Stark shift of pyrazole-1-carbaldehyde at 20 kV/cm

Treat pyrazole-1-carbaldehyde (SMILES O=Cn1cccn1), with the dihedral N–N–C–O near 180°, as a rigid rotor with principal axes a, b and c, ignoring nuclear spin and any torsion or inversion (whose tunnelling can average away a component of a real dipole). Its calculated dipole (B3LYP/def2-SVPD) is 2.35 D along the a axis and 0.62 D along the b axis. With no angular momentum about the field, a state is a function of the field's direction n = (x, y, z) in the frame (a, b, c). In GHz, with its rounded rotational constants, a coupling of 0.5034 per D·kV/cm and L = −i n×∇ on the unit sphere,

H = 8.24 L_x² + 2.2 L_y² + 1.73 L_z² − 23.7x − 6.2y.

Bound its lowest eigenvalue E, and how well 20 kV/cm orients the dipole. All claims are about this model, not about experiment.

Bounds, including derived ones and any figure marked "at least", are rounded outwards (lower ones down, upper ones up), and the field term's minimum is rounded down. Gaps and percentages come from the printed bounds.

The field term alone gives E ≥ −24.4976. To use the kinetic energy, take Barta's bound E ≥ min Hψ/ψ with ψ = exp(k·n). The linear part of this local energy is (3.93k_x − 23.7)x + (9.97k_y − 6.2)y, when k_z = 0, and the rest is −8.24(n×k)_x² − 2.2(n×k)_y² − 1.73(n×k)_z². Cancelling the linear part, with k ≈ (6.03, 0.622, 0), proves E ≥ −83.2, worse than before. The better choice k = (2, 0.34, 0) has

Hψ/ψ ≈ −15.84x − 2.8102y − 0.2x² + 2.3528xy − 6.92y² − 9.7525z².

Add 9.753(x² + y² + z² − 1), which is zero, and complete the squares:

9.553(x + 0.1231y − 0.8291)² + 2.688(y − 0.1599)² + 0.000456z² − 16.3879.

Done in exact fractions, this gives E ≥ −16.388.

From above, k = (2.4, 0.4, 0) has |⟨n⟩| = coth 2|k| − 1/(2|k|) = 0.7946199, with |k| = 2.433105, and energy (0.7946199/2.433105)(1.965·2.4² + 4.985·0.4² − 23.7·2.4 − 6.2·0.4). Hence E ≤ −15.429.

For a convergent ladder, keep the spherical harmonics up to J, and within the rest replace the field term by its minimum, about −24.4976. That lowers H and leaves only shell J + 1 coupled; higher shells lie above 1.73(J + 2)(J + 3) − 24.4976. At J = 0 the coupled levels solve E = −23.7²/[3(−20.57 − E)] − 6.2²/[3(−14.53 − E)], the rest of shell 1 lies at −14.06, and the bound is the least of all these.

J | lower | Ritz (upper) | gap/|E| | time
0 | −28 | 0 | 181% | 5 ms
1 | −21.9 | −12.1 | 63% | 4 ms
2 | −16.4 | −14.9 | 9.7% | 5 ms
3 | −15.497 | −15.426 | 0.46% | 6 ms
4 | −15.4655 | −15.4632 | 0.015% | 7 ms
5 | −15.464733 | −15.464691 | 0.00027% | 9 ms
6 | −15.464723 | −15.464721 | 1.3×10⁻⁵% | 10 ms

So the exponentials miss E by 6.0% from below and 0.23% from above, and the ladder passes them at J = 3 and J = 4. Second-order perturbation theory, −(23.7²/3.93 + 6.2²/9.97)/3 = −48.9, is too low by at least 33. Harmonic libration about the field, with quanta 9.207 and 11.26, gives half their sum less 24.4976, or −14.26, too high by at least 1.2. Taken alone, the dipole along a gives [−15.065, −15.064] and the dipole along b gives [−1.1928, −1.1927]; their sum is too low by at least 0.79.

E is concave in the field, and its slope against the relative field is −√(23.7² + 6.2²)⟨cos⟩, for the angle between dipole and field. At 19.8 and 20.2 kV/cm it is at least −15.271 and −15.65871, against at most −15.46472 midway. So (−15.271 + 15.46472)/0.01 ≤ √(23.7² + 6.2²)⟨cos⟩ ≤ (−15.46472 + 15.65871)/0.01, and for pyrazole-1-carbaldehyde ⟨cos⟩ lies in [0.7907, 0.7919]. The last Ritz state has ⟨n⟩ = (0.784, 0.129, 0), uncertified, for a dipole along (0.967, 0.253, 0). The next eigenvalue of this H, 3.93 above E without a field, lies in [−1.152099, −1.152076] by the last row's matrices, which is 14.3126 to 14.3127 above it.

Gaps and ratios use the printed bounds unless stated. Intermediate decimals and uncertified values are each rounded from full precision, but the libration estimate uses the printed ones. The comparisons with E use the table's best bounds, which are tighter than the worked exponentials'.